Handy–Bessis bounds for the potential 0.05x⁶ on −2 < x < 2

A particle is held in −2 < x < 2 by hard walls, where ψ = 0. It has H = ½p² + V, with V = 0.05x⁶ and ħ = m = 1. Bound the lowest level, E₀.

Bounds, including derived ones, are rounded outwards (lower ones down, upper ones up). Widths and widening factors come from the printed numbers.

The lowest state has no node, so μₜ = ∫xᵗψ dx are the moments of a positive measure. For a test function h, (H − E)h = R with
  R = −0.5h″ + (0.05x⁶ − E)h.
At E = E₀, ∫Rψ dx = −σh(−2) − σh(2), where σ = 0.5|ψ′| at x = 2. Taking h = xᵗ for even t gives
  0.05μₜ₊₆ − Eμₜ − 0.5t(t − 1)μₜ₋₂ + 2σ·2ᵗ = 0
With μ₀ = 1, in terms of E, μ₂, μ₄ and μ₆,
  σ = 0.5E − 0.025μ₆
  μ₈ = 20 − 80E + 20Eμ₂ + 4μ₆
  μ₁₀ = −320E + 120μ₂ + 20Eμ₄ + 16μ₆
  μ₁₂ = −1280E + 300μ₄ + 64μ₆ + 20Eμ₆
  μ₁₄ = −4720E − 1600E² + 400E²μ₂ + 816μ₆ + 80Eμ₆

Their Hankel matrix must be positive, also when weighted by 4 − x². For instance,
  μ₄μ₈ − μ₆² = 20μ₄ − 80Eμ₄ + 20Eμ₂μ₄ + 4μ₄μ₆ − μ₆² ≥ 0
  μ₆μ₁₀ − μ₈² = −400 + 3200E − 6400E² − 800Eμ₂ + 3200E²μ₂ − 160μ₆ + 320Eμ₆ − 400E²μ₂² + 120μ₂μ₆ − 160Eμ₂μ₆ + 20Eμ₄μ₆ ≥ 0
Where that fails, some h has R > 0 and is not negative at a wall, which the integral above forbids at E₀. At E = 0.2,
  h = −x² + 4.3
  h″ = −2
  R = −0.05x⁸ + 0.215x⁶ + 0.2x² + 0.14
R is positive for −2 < x < 2, with minimum 0.14 at x = 0. As h > 0 too, the local energy E + R/h exceeds E, and E₀ > 0.2 (Barta).
At E = 0.347,
  h = −x⁸ + 8x⁶ + 10x⁴ − 370x² + 1065
  h″ = −56x⁶ + 240x⁴ + 120x² − 740
  R = −0.05x¹⁴ + 0.4x¹² + 0.5x¹⁰ − 18.153x⁸ + 78.474x⁶ − 123.47x⁴ + 68.39x² + 0.445
R is positive for −2 < x < 2, with minimum 0.45 at x = 0. Also h > 0, so E₀ > 0.347.
At E = 0.39,
  h = −x⁴ + 11.5x² − 29.7
  h″ = −12x² + 23
  R = −0.05x¹⁰ + 0.575x⁸ − 1.485x⁶ + 0.39x⁴ + 1.515x² + 0.083
R is positive for −2 < x < 2, with minimum 0.083 at x = 0. Here h(2) = 0.3, and h changes sign at x ≈ ±1.98. Kept only where h < 0, so that hR < 0, the test function is a trial state of energy below E, so E₀ < 0.39.
The table has the best bounds found as more moments are used, each with an exactly checked h. Diagonalization guides the search for E. The interval's width is relative to the first excitation energy, E₁ − E₀ ≈ 1.04.

moments up to | largest parity block | E₀ | width | seconds
x⁶ | 2 | ≥ −0.01 | — | 0.03
x⁸ | 3 | ≥ 0.24 | — | 0.03
x¹⁰ | 3 | [0.30, 0.381] | 0.078 | 0.04
x¹² | 4 | [0.316, 0.373] | 0.055 | 0.04
x¹⁴ | 4 | [0.350, 0.365] | 0.014 | 0.04
x¹⁶ | 5 | [0.3577, 0.3606] | 0.0028 | 0.04
x²⁰ | 6 | [0.35886, 0.358974] | 1.1×10⁻⁴ | 0.05
x²⁴ | 7 | [0.3589313, 0.3589325] | 1.2×10⁻⁶ | 0.07
x²⁸ | 8 | [0.35893188, 0.35893193] | 4.8×10⁻⁸ | 0.08

With moments up to x¹⁰: without the matrix weighted by 4 − x², only E₀ ≥ 0.26 is found. Leaving out the sign of σ widens the interval to [0.29, 0.381], by a factor of 1.12.

E₀ is concave in the coefficient of x⁶ in V, with slope ⟨x⁶⟩. The same method gives E₀ ≥ 0.3498078 at 0.04 and E₀ ≥ 0.3676449 at 0.06. The chords to E₀ ≤ 0.35893193 at 0.05 put ⟨x⁶⟩ in [0.871, 0.913], and diagonalization gives 0.891.

Let E* be the lowest level for odd states. With test functions x h, and now μₜ = ∫xᵗ x ψ dx and σ = 0.5x |ψ′| at x = 2,
  R = −0.5h″ − x⁻¹h′ + (0.05x⁶ − E)h
  0.05μₜ₊₆ − Eμₜ − 0.5t(t + 1)μₜ₋₂ + 2σ·2ᵗ = 0
  σ = 0.5E − 0.025μ₆
  μ₈ = 60 − 80E + 20Eμ₂ + 4μ₆
  μ₁₀ = −320E + 200μ₂ + 20Eμ₄ + 16μ₆
At E = 1.32,
  h = −x⁶ + 16x⁴ − 103x² + 221
  h′ = −6x⁵ + 64x³ − 206x
  h″ = −30x⁴ + 192x² − 206
  R = −0.05x¹² + 0.8x¹⁰ − 5.15x⁸ + 12.37x⁶ − 0.12x⁴ − 24.04x² + 17.28
R is positive for −2 < x < 2, with minimum 0.77 at x ≈ ±1.08. Also h > 0, so E* > 1.32.
At E = 1.45,
  h = x⁶ − 20x⁴ + 134x² − 279
  h′ = 6x⁵ − 80x³ + 268x
  h″ = 30x⁴ − 240x² + 268
  R = 0.05x¹² − x¹⁰ + 6.7x⁸ − 15.4x⁶ + 8x⁴ + 5.7x² + 2.55
R is positive for −2 < x < 2, with minimum 0.89 at x ≈ ±1.47. Here h(2) = 1, and h changes sign just inside the walls, so E* < 1.45.
Moments up to x²⁸ put E* in [1.39725194, 1.39725196], and E* − E₀ in [1.03832001, 1.03832008].